Ising model on the honeycomb bilayer, with J₁, J₁′, J₂ and J₄

The infinite honeycomb bilayer consists of the integer points (x, y, z) with z = 0 or 1 and x − y not divisible by 3, with metric R² = x² + xy + y² + z². Each site has a spin σ = ±1, and H = Σ J σᵢσⱼ, counting each pair once, with couplings labelled by symmetry class.

class | R² | example | pairs per site
1 | 1 | (1,0,0) to (0,1,0), Δz = 0 | 3/2
1′ | 1 | (1,0,0) to (1,0,1), Δz = ±1 | 1/2
2 | 2 | (0,1,0) to (1,0,1) | 3/2
4 | 4 | (0,1,0) to (2,0,1), Δz = ±1 | 3

Bound the ground-state energy per site, E₀, for (J₁, J₁′, J₂, J₄) = (12, −12, 11, 9), (−3, 1, 1, −1) and (−4, −1, −1, 1).

With spatial averages C = ⟨σᵢσⱼ⟩, the energy per site is E = (3/2)J₁C₁ + (1/2)J₁′C₁′ + (3/2)J₂C₂ + 3J₄C₄. An inequality that holds in every state of a small cluster can be averaged over all the cluster's symmetry images. That makes it a linear constraint on these moments in any configuration, periodic or not. Below, a, b, c, … are the values on a cluster's sites, in order, and brackets give the classes of their pairs. Each step adds a constraint that the last optimum violates, and minimizes E again. The steps were picked from a wider search, with the final certificate known.

For (12, −12, 11, 9), E = 18C₁ − 6C₁′ + (33/2)C₂ + 27C₄. Term by term, E ≥ −135/2 at the moments (C₁, C₁′, C₂, C₄) = (−1, 1, −1, −1).
On the triangle a (1,0,0), b (0,1,0), c (2,0,1) [ab in class 1; ac in 2; bc in 4], ⟨(a+b+c)²⟩ = 3 + 2C₁ + 2C₂ + 2C₄ ≥ 1, as the sum is odd, so L₁ = 1 + C₁ + C₂ + C₄ ≥ 0. It was −2 at the last optimum; now linear programming gives E ≥ −69/2 at (−1, 1, 1, −1).
On the right triangle a (1,0,0), b (0,1,0), c (1,0,1) [ab in 1; ac in 1′; bc in 2], (a+b−c)² ≥ 1 gives L₂ = 1 + C₁ − C₁′ − C₂ ≥ 0. It was −2; now E ≥ −33 at (0, 1, 0, −1).
On the tetrahedron a (1,0,1), b (1,0,0), c (0,2,1), d (−1,1,0) [ab in 1′; bc, cd, da in 4], one of a = b, b ≠ c, c ≠ d, d ≠ a must fail. Their failure rates obey (1 − C₁′)/2 + 3(1 + C₄)/2 ≥ 1, or L₃ = 2 − C₁′ + 3C₄ ≥ 0. It was −2; now E ≥ −53/2 at (−1/3, 1, −1/3, −1/3).
The certificate is E + 53/2 = (69/4)L₁ + (3/4)L₂ + (13/4)L₃ + 2(1 − C₁′), in which no term is negative. From above, a search of periodic cells suggests σ = −1 only where x + y ≡ 0 mod 2 (8-site cell). Per cell 8 of 12, 0 of 4, 8 of 12 and 16 of 24 pairs are antiparallel, which matches the optimum, so E₀ = −53/2.
Relative to the ordering energy (a uniformly random configuration’s energy minus this one’s), 53/2, the gap went 155%, 30%, 25%, 0, and dropping one constraint reopens it to 109% (L₁), 3.8% (L₂) or 25% (L₃). For general couplings the multipliers are (3J₁ + 3J₂)/4 on L₁, (3J₁ − 3J₂)/4 on L₂, (4J₄ − J₁ − J₂)/4 on L₃ and (2J₂ − J₁ − J₁′ − 2J₄)/2 on (1 − C₁′). Varying J₄ alone, the proof holds for 23/4 ≤ J₄ ≤ 11. Below 23/4 the structure is beaten by σ = −1 only where x − y ≡ 2 mod 3 (4-site cell), with moments (−1, 1, −1, 1). Above 11 it is beaten by σ = −1 only where x − y + z ≡ 2 mod 3 (4-site cell), with moments (−1, −1, 1, −1).

For (−3, 1, 1, −1), E = −(9/2)C₁ + (1/2)C₁′ + (3/2)C₂ − 3C₄. With L₁ to L₃, E ≥ −19/2 at (1, −1, −1, 1).
On the sites of L₁, (a−b+c)² ≥ 1 gives L₄ = 1 − C₁ + C₂ − C₄ ≥ 0. It was −2; now E ≥ −13/2 at (1, −1, 1, 1).
On the sites of L₂, (a−b+c)² ≥ 1 gives L₅ = 1 − C₁ + C₁′ − C₂ ≥ 0. It was −2; now E ≥ −11/2 at (1, 1, 1, 1).
The certificate is E + 11/2 = 2L₄ + (1/2)L₅ + 2(1 − C₁) + (1 − C₄). Take σ = +1 everywhere. Per cell 0 of 6, 0 of 2, 0 of 6 and 0 of 12 pairs are antiparallel, which matches the optimum, so E₀ = −11/2.
Relative to the ordering energy, 11/2, the gap went 73%, 18%, 0, and dropping one constraint reopens it to 73% (L₄) or 18% (L₅). As C₂ = 1 + L₄ − (1 − C₁) − (1 − C₄), and C₂ ≤ 1 always, any configuration within ε of E₀ has 1 − ε ≤ C₂ ≤ 1.

For (−4, −1, −1, 1), E = −6C₁ − (1/2)C₁′ − (3/2)C₂ + 3C₄. With L₁ to L₅, E ≥ −9 at (1, 1, 1, −1/3).
On the sites of L₁, (b+c−a)² ≥ 1 gives L₆ = 1 − C₁ − C₂ + C₄ ≥ 0. It was −4/3; now E ≥ −7 at (1, 1, −1/3, −1/3).
The certificate is E + 7 = (1/2)L₃ + (3/2)L₆ + (9/2)(1 − C₁). Take σ = −1 only where z ≡ 1 mod 2 (4-site cell). Per cell 0 of 6, 2 of 2, 6 of 6 and 12 of 12 pairs are antiparallel, and the moments are (1, −1, −1, −1), so E₀ = −7.
Relative to the ordering energy, 7, the gap went 29%, 0, and dropping one constraint reopens it to 14% (L₃) or 29% (L₆).

The searches whose results were kept took 0.5 s.